A trion with unlike holes: a lower bound from the local energy, built term by term

Particles 1, 2 and 3 move with masses 4, 8 and 1 and charges 1, 1 and −1, and their centre of mass is at rest. The distances of 1 and 2 from 3 are a and b, and from each other u. Throughout, ∇² stands for Σ∇ᵢ²/mᵢ and ∇f·∇g for Σ∇ᵢf·∇ᵢg/mᵢ, summed over the moving particles. E is the ground-state energy. In units with ħ = 1, in which the Coulomb energy of unit charges at unit distance is 1,
  H = −∇²/2 + V, with V = −1/a − 1/b + 1/u.
A large variational calculation gives E ≈ −0.46155 (computed), and the continuum starts at −4/9. The task is to prove a lower bound without a basis set.

The configurations are |a − b| ≤ u ≤ a + b. The cosines of the triangle's angles at 1, 2 and 3 are c₁ = (a² + u² − b²)/(2au), c₂ = (b² + u² − a²)/(2bu) and c = (a² + b² − u²)/(2ab). The lowest state is unique and has no nodes, so it is a function of a, b and u. With Δ = ∇²,
  |∇a|² = 5/4, |∇b|² = 9/8, |∇u|² = 3/8, ∇a·∇b = c, ∇a·∇u = c₁/4, ∇b·∇u = c₂/8, Δa = 5/(2a), Δb = 9/(4b), Δu = 3/(4u).

The local energy of φ = exp(−S) is
  W = Hφ/φ = V + ΔS/2 − |∇S|²/2.
For any state ψ of this form, integration by parts gives ⟨ψ|H − W|ψ⟩ = ∫|∇ψ − ψ∇φ/φ|²/2 ≥ 0, so E ≥ inf W (Barta's inequality). Here S must be finite inside the region. It may have cusps, but no kink across a surface, which would add a delta function to W. W is concave in the coefficients of S, so optimizing them is a convex problem with one constraint for each configuration, and only a few constraints are active. Adding a multiple of f to S changes W at the rate Δf/2 − ∇S·∇f. It can raise the best bound by at most its coefficient times the sum of these rates, weighted by the active constraints' Lagrange multipliers. Limits are for ε → 0⁺. Where W diverges, the constraint is that its leading coefficient is not negative, and the rates are those of that coefficient. The rates use the printed coefficients. Multipliers and optimized values are only computed. The multipliers add up to 1, apart from those where W diverges, and negligible ones are left out. “Proved” means that W ≥ the bound, with its denominators cleared, was verified rigorously for all configurations by Bernstein subdivision. Proved bounds are rounded down, and the gaps and their percentages come from the bounds and E as printed.

Start with S = αa + βb + γu, for which
  W = (5α − 4)/(4a) + (9β − 8)/(8b) + (3γ + 8)/(8u) − 5α²/8 − 9β²/16 − 3γ²/16 − αβc − αγc₁/4 − βγc₂/8.
With γ = 0, β = 0.9 and α = 0.8, E ≥ −1.58 is proved, which leaves a gap of 1.1 to the computed E.
At the optimum, the active constraints are:
  (1) a = 1/ε + 2, b = 2, u = 1/ε (particle 1 far away, in line on the same side of 3): W → −5α²/8 − αβ − αγ/4 − 9β²/16 + βγ/8 − 3γ²/16 + 9β/16 − 1/2, multiplier 0.5
  (2) a = 2, b = 1/ε + 2, u = 1/ε (particle 2 far away, in line on the same side of 3): W → −5α²/8 − αβ + αγ/4 − 9β²/16 − βγ/8 − 3γ²/16 + 5α/8 − 1/2, multiplier 0.5
  (3) a = 2 + ε, b = ε, u = 2 (particle 2 at 3, in line on the same side of 3): εW → 9β/8 − 1, multiplier 1.3
  (4) a = ε, b = 2 + ε, u = 2 (particle 1 at 3, in line on the same side of 3): εW → 5α/4 − 1, multiplier 1.3
Constraint (1) lies on a = 1/ε + ℓ, b = ℓ, u = 1/ε for some ℓ, where
  W → (9β − 8)/(8ℓ) − 5(α + 0.8β + 0.2γ)²/8 − 13(β − γ)²/80.

Each new term comes from a scan of simple ones, with constants sized from the variational wave function. Every candidate in turn is added, with all the coefficients roughly optimized, and one is picked by how much of the gap it closes, with a penalty for a long Δf. The other candidates shown are sampled afterwards, favouring those that gain, but leaving out any that beat it or nearly tie. Pairs of the candidates shown are tried too, though some may be skipped. A pair is kept only if it looks clearly better than those tried that include the term picked and have no tiny coefficient. The search also tries dropping a term that it added earlier, or changing any constant in it. These tries are reported only when they are adopted.

Round 1. About 180 candidates are tried for a term δf, including these:
  f = (u − a)²/(5 + b)², Δf = −5(u − a)/(a(5 + b)²) + 3(u − a)/(2u(5 + b)²) + (13 − 4c₁)/(4(5 + b)²) − 9(u − a)²/(2b(5 + b)³) + (8c − c₂)(u − a)/(5 + b)³ + 27(u − a)²/(4(5 + b)⁴).
  f = ab/(a + b), Δf = (9a⁴ + 8a³b + 8ab³ − 8abu² + 10b⁴)/(4ab(a + b)³).
  f = au/(a + u), Δf = (3a⁴ + 2a³u − 2ab²u + 2au³ + 10u⁴)/(4au(a + u)³).
  f = b²/(a + u), Δf = 27/(4(a + u)) − 5b²/(2a(a + u)²) − 3b²/(4u(a + u)²) − b(8c + c₂)/(2(a + u)²) + b²(13 + 4c₁)/(4(a + u)³).
  f = (u − a)²/(1 + b)², Δf = −5(u − a)/(a(1 + b)²) + 3(u − a)/(2u(1 + b)²) + (13 − 4c₁)/(4(1 + b)²) − 9(u − a)²/(2b(1 + b)³) + (8c − c₂)(u − a)/(1 + b)³ + 27(u − a)²/(4(1 + b)⁴).
  f = a²/(b + u), Δf = 15/(2(b + u)) − 9a²/(4b(b + u)²) − 3a²/(4u(b + u)²) − a(4c + c₁)/(b + u)² + a²(6 + c₂)/(2(b + u)³).
With all the coefficients optimized again:
  f | rates at (1), (2), (3), (4) | weighted sum | best δ | bound
  (u − a)²/(5 + b)² | −0.12, 0, 0, −0.10 | −0.19 | no gain (meaning under about 1% of what is left to gain)
  ab/(a + b) | −1.3, −1.3, 1.1, 1.3 | 1.8 | 0.24 | −1.17
  au/(a + u) | −0.50, −1.3, 0, 1.3 | 0.79 | no gain
  b²/(a + u) | 0, −2.4, 0, −1.3 | −2.9 | −0.16 | −1.35
  (u − a)²/(1 + b)² | −0.48, 0, 0, −0.56 | −0.97 | no gain
  a²/(b + u) | −2.5, 0, −1.1, 0 | −2.7 | −0.18 | −1.31
Keep ab/(a + b), so that S = αa + βb + γu + δab/(a + b).
With δ = 0.24, γ = 0.3, β = 0.65 and α = 0.57, E ≥ −1.19 is proved, which leaves a gap of 0.73.
At the optimum, the active constraints are:
  (1) a = 1/ε² + 1/ε, b = 1/ε, u = 1/ε² (both far away, in line on the same side of 3): W → −5α²/8 − αβ − αγ/4 − αδ − 9β²/16 + βγ/8 − 9βδ/8 − 3γ²/16 + γδ/8 − 9δ²/16, multiplier 1
  (2) a = 2 + ε, b = ε, u = 2 (particle 2 at 3, in line on the same side of 3): εW → 9β/8 + 9δ/8 − 1, multiplier 0.88
  (3) a = 0.36ε, b = ε, u = 1.36ε (both at 3, in line on opposite sides of 3): the coefficient of 1/ε in W, multiplier 0.48

Round 2. About 180 candidates are tried for a term ηf, including these:
  f = u²/(a + b), Δf = 9/(4(a + b)) − 5u²/(2a(a + b)²) − 9u²/(4b(a + b)²) − u(2c₁ + c₂)/(2(a + b)²) + u²(19 + 16c)/(4(a + b)³).
  f = ln(3 + a + b + u), Δf = 5/(2a(3 + a + b + u)) + 9/(4b(3 + a + b + u)) + 3/(4u(3 + a + b + u)) − (11 + 8c + 2c₁ + c₂)/(4(3 + a + b + u)²).
  f = u²/(2 + a + b), Δf = 9/(4(2 + a + b)) − 5u²/(2a(2 + a + b)²) − 9u²/(4b(2 + a + b)²) − u(2c₁ + c₂)/(2(2 + a + b)²) + u²(19 + 16c)/(4(2 + a + b)³).
  f = (b − u)²/(10 + a), Δf = 9(b − u)/(2b(10 + a)) − 3(b − u)/(2u(10 + a)) + (6 − c₂)/(2(10 + a)) − 5(b − u)²/(2a(10 + a)²) + (b − u)(c₁ − 4c)/(10 + a)² + 5(b − u)²/(2(10 + a)³).
  f = 1/(5 + b + u), Δf = −9/(4b(5 + b + u)²) − 3/(4u(5 + b + u)²) + (6 + c₂)/(2(5 + b + u)³).
  f = (b − u)³/(1 + a)², Δf = 27(b − u)²/(4b(1 + a)²) − 9(b − u)²/(4u(1 + a)²) + 3(6 − c₂)(b − u)/(2(1 + a)²) − 5(b − u)³/(a(1 + a)³) + 3(b − u)²(c₁ − 4c)/(1 + a)³ + 15(b − u)³/(2(1 + a)⁴).
With all the coefficients optimized again:
  f | rates at (1), (2), (3) | weighted sum | best η | bound
  u²/(a + b) | 2.92, −1.13, −4.05 | −0.018 | no gain
  ln(3 + a + b + u) | 0, 0.16, 1.6 | 0.91 | 2.7 | −0.67
  u²/(2 + a + b) | 2.9, −0.28, 0 | 2.7 | 0.080 | −1.06
  (b − u)²/(10 + a) | 4.5, −0.38, 0 | 4.2 | 0.0074 | −1.16
  1/(5 + b + u) | 0, −0.023, −0.056 | −0.047 | −30 | −0.79
  (b − u)³/(1 + a)² | −7.5, 1.5, 0 | −6.2 | −0.010 | −1.14
Keep ln(3 + a + b + u), so that S = αa + βb + γu + δab/(a + b) + η ln(3 + a + b + u).
With η = 3, δ = 0.9, γ = 0.07, β = 0.04 and α = −0.07, E ≥ −0.68 is proved, which leaves a gap of 0.22.
At the optimum, the active constraints are:
  (1) a = 3.39, b = 0.73, u = 2.66 (in line on the same side of 3): multiplier 0.39
  (2) a = 0.75, b = 3.81, u = 3.06 (in line on the same side of 3): multiplier 0.32
  (3) a = 0.99, b = 0.96, u = 1.89 (151° apart as seen from 3): multiplier 0.29

Round 3. About 170 candidates are tried for a term ζf, including these:
  f = bu/(b + u), Δf = −(a²bu − 3b⁴ − b³u − bu³ − 9u⁴)/(4bu(b + u)³).
  f = (a − b)²/(1 + u), Δf = 5(a − b)/(a(1 + u)) − 9(a − b)/(2b(1 + u)) + (19 − 16c)/(4(1 + u)) − 3(a − b)²/(4u(1 + u)²) + (a − b)(c₂ − 2c₁)/(2(1 + u)²) + 3(a − b)²/(4(1 + u)³).
  f = 1/(20 + a + u), Δf = −5/(2a(20 + a + u)²) − 3/(4u(20 + a + u)²) + (13 + 4c₁)/(4(20 + a + u)³).
  f = ln(20 + b + u), Δf = 9/(4b(20 + b + u)) + 3/(4u(20 + b + u)) − (6 + c₂)/(4(20 + b + u)²).
  f = (u − a)²/(1 + b), Δf = −5(u − a)/(a(1 + b)) + 3(u − a)/(2u(1 + b)) + (13 − 4c₁)/(4(1 + b)) − 9(u − a)²/(4b(1 + b)²) + (8c − c₂)(u − a)/(2(1 + b)²) + 9(u − a)²/(4(1 + b)³).
  f = (u − a)²/(3 + a + u)³, Δf = −5(u − a)/(a(3 + a + u)³) + 3(u − a)/(2u(3 + a + u)³) + (13 − 4c₁)/(4(3 + a + u)³) − 15(u − a)²/(2a(3 + a + u)⁴) − 9(u − a)²/(4u(3 + a + u)⁴) + 21(u − a)/(2(3 + a + u)⁴) + 3(13 + 4c₁)(u − a)²/(2(3 + a + u)⁵).
One more from the sample is left out, because its weighted sum of rates is unreliable.
With all the coefficients optimized again:
  f | rates at (1), (2), (3) | weighted sum | best ζ | bound
  bu/(b + u) | −0.067, −0.19, 0.17 | −0.038 | −0.15 | −0.669
  (a − b)²/(1 + u) | −1.9, −2.1, 1.4 | −1.0 | −0.18 | −0.550
  1/(20 + a + u) | 0.00153, −0.000824, −0.00137 | −0.000064 | no gain
  ln(20 + b + u) | 0.012, −0.032, 0.025 | 0.0017 | no gain
  (u − a)²/(1 + b) | −0.73, 0.70, −1.1 | −0.38 | −0.020 | −0.669
  (u − a)²/(3 + a + u)³ | −0.00081, 0.0081, −0.0017 | 0.0018 | no gain
Keep (a − b)²/(1 + u), so that S = αa + βb + γu + δab/(a + b) + η ln(3 + a + b + u) + ζ(a − b)²/(1 + u).
With ζ = −0.2, η = 1.1, δ = 0.04, γ = 0.01, β = 0.5 and α = 0.4, E ≥ −0.554 is proved, which leaves a gap of 0.092.
At the optimum, the active constraints are:
  (1) a = 2.92, b = 0.94, u = 2.78 (72° apart as seen from 3): multiplier 0.75
  (2) a = 0.86, b = 2.97, u = 2.75 (67° apart as seen from 3): multiplier 0.23
  (3) a = 1/ε², b = 1/ε, u = 1/ε² + 1/ε (both far away, in line on opposite sides of 3): multiplier 0.02
  (4) a = ε², b = ε + ε², u = ε (both at 3, in line on the same side of 3): ε²W → 5α/4 + 5δ/4 + 5η/12 − 1, multiplier 0.067

Round 4. The term ab/(a + b) now adds little, as the others alone can reach −0.551.
Drop it, so that S = αa + βb + γu + η ln(3 + a + b + u) + ζ(a − b)²/(1 + u).
With ζ = −0.2, η = 1.2, γ = 0.01, β = 0.51 and α = 0.4, E ≥ −0.553 is proved, which leaves a gap of 0.091.
At the optimum, the active constraints are:
  (1) a = 2.79, b = 0.97, u = 2.66 (72° apart as seen from 3): multiplier 0.77
  (2) a = 0.84, b = 2.74, u = 2.58 (70° apart as seen from 3): multiplier 0.23
  (3) a = ε², b = ε + ε², u = ε (both at 3, in line on the same side of 3): ε²W → 5α/4 + 5η/12 − 1, multiplier 0.076

Round 5. About 170 candidates are tried for a term δf, including these:
  f = u²/(a + b).
  f = u²/(3 + a + b + u), Δf = 9/(4(3 + a + b + u)) − 5u²/(2a(3 + a + b + u)²) − 9u²/(4b(3 + a + b + u)²) − u(9 + 4c₁ + 2c₂)/(4(3 + a + b + u)²) + u²(11 + 8c + 2c₁ + c₂)/(2(3 + a + b + u)³).
  f = b²/(3 + a + u), Δf = 27/(4(3 + a + u)) − 5b²/(2a(3 + a + u)²) − 3b²/(4u(3 + a + u)²) − b(8c + c₂)/(2(3 + a + u)²) + b²(13 + 4c₁)/(4(3 + a + u)³).
  f = ab/(2 + a + b)², Δf = 9a/(4b(2 + a + b)²) + 5b/(2a(2 + a + b)²) + 2c/(2 + a + b)² − a(9 + 4c)/(2 + a + b)³ − 2b(5 + 2c)/(2 + a + b)³ + 3ab(19 + 16c)/(4(2 + a + b)⁴).
  f = u²/(2 + a + b)², Δf = 9/(4(2 + a + b)²) − 5u²/(a(2 + a + b)³) − 9u²/(2b(2 + a + b)³) − u(2c₁ + c₂)/(2 + a + b)³ + 3u²(19 + 16c)/(4(2 + a + b)⁴).
  f = u²/(2 + a + b).
  f = (u − a)²/(1 + b)².
With all the coefficients optimized again:
  f | rates at (1), (2), (3) | weighted sum | best δ | bound
  u²/(a + b) | 0.46, 0.51, −1.3 | 0.37 | 0.062 | −0.535
  u²/(3 + a + b + u) | 0.042, 0.050, 0 | 0.044 | 0.23 | −0.544
  b²/(3 + a + u) | 0.16, −0.22, 0 | 0.073 | 0.043 | −0.549
  ab/(2 + a + b)² | −0.020, −0.0063, 0 | −0.017 | −0.52 | −0.543
  u²/(2 + a + b)² | 0.064, 0.067, 0 | 0.065 | 0.39 | −0.530
  u²/(2 + a + b) | 0.16, 0.18, 0 | 0.16 | 0.072 | −0.544
  (u − a)²/(1 + b)² | 0.26, 0.14, 0 | 0.23 | 0.061 | −0.540
Keep u²/(2 + a + b)², so that S = αa + βb + γu + η ln(3 + a + b + u) + ζ(a − b)²/(1 + u) + δu²/(2 + a + b)².
With δ = 0.4, ζ = −0.21, η = 1.2, γ = −0.06, β = 0.536 and α = 0.427, E ≥ −0.531 is proved, which leaves a gap of 0.069.

So far, S = 0.427a + 0.536b − 0.06u + 1.2 ln(3 + a + b + u) − 0.21(a − b)²/(1 + u) + 0.4u²/(2 + a + b)²
gives E ≥ −0.531. The gap is 6.2% of the first one, and 410% of the binding energy. Optimized, all the terms give −0.530, and leaving out one that was added earlier would give:
  without ln(3 + a + b + u): −1.56
  without (a − b)²/(1 + u): −1.56

The search went further. Those steps are left out, as each gained little or was not proved, but they did lead to a better bound. The best one proved is E ≥ −0.514, which leaves a gap of 0.052, and comes from
  S = 0.424a + 0.533b + 0.22u + 1.13 ln(3 + a + b + u) − 0.19(a − b)²/(1 + u) + 0.36u²/(2 + a + b)² − 1.7 ln(1 + u) − (a − b)²/(10 + u)².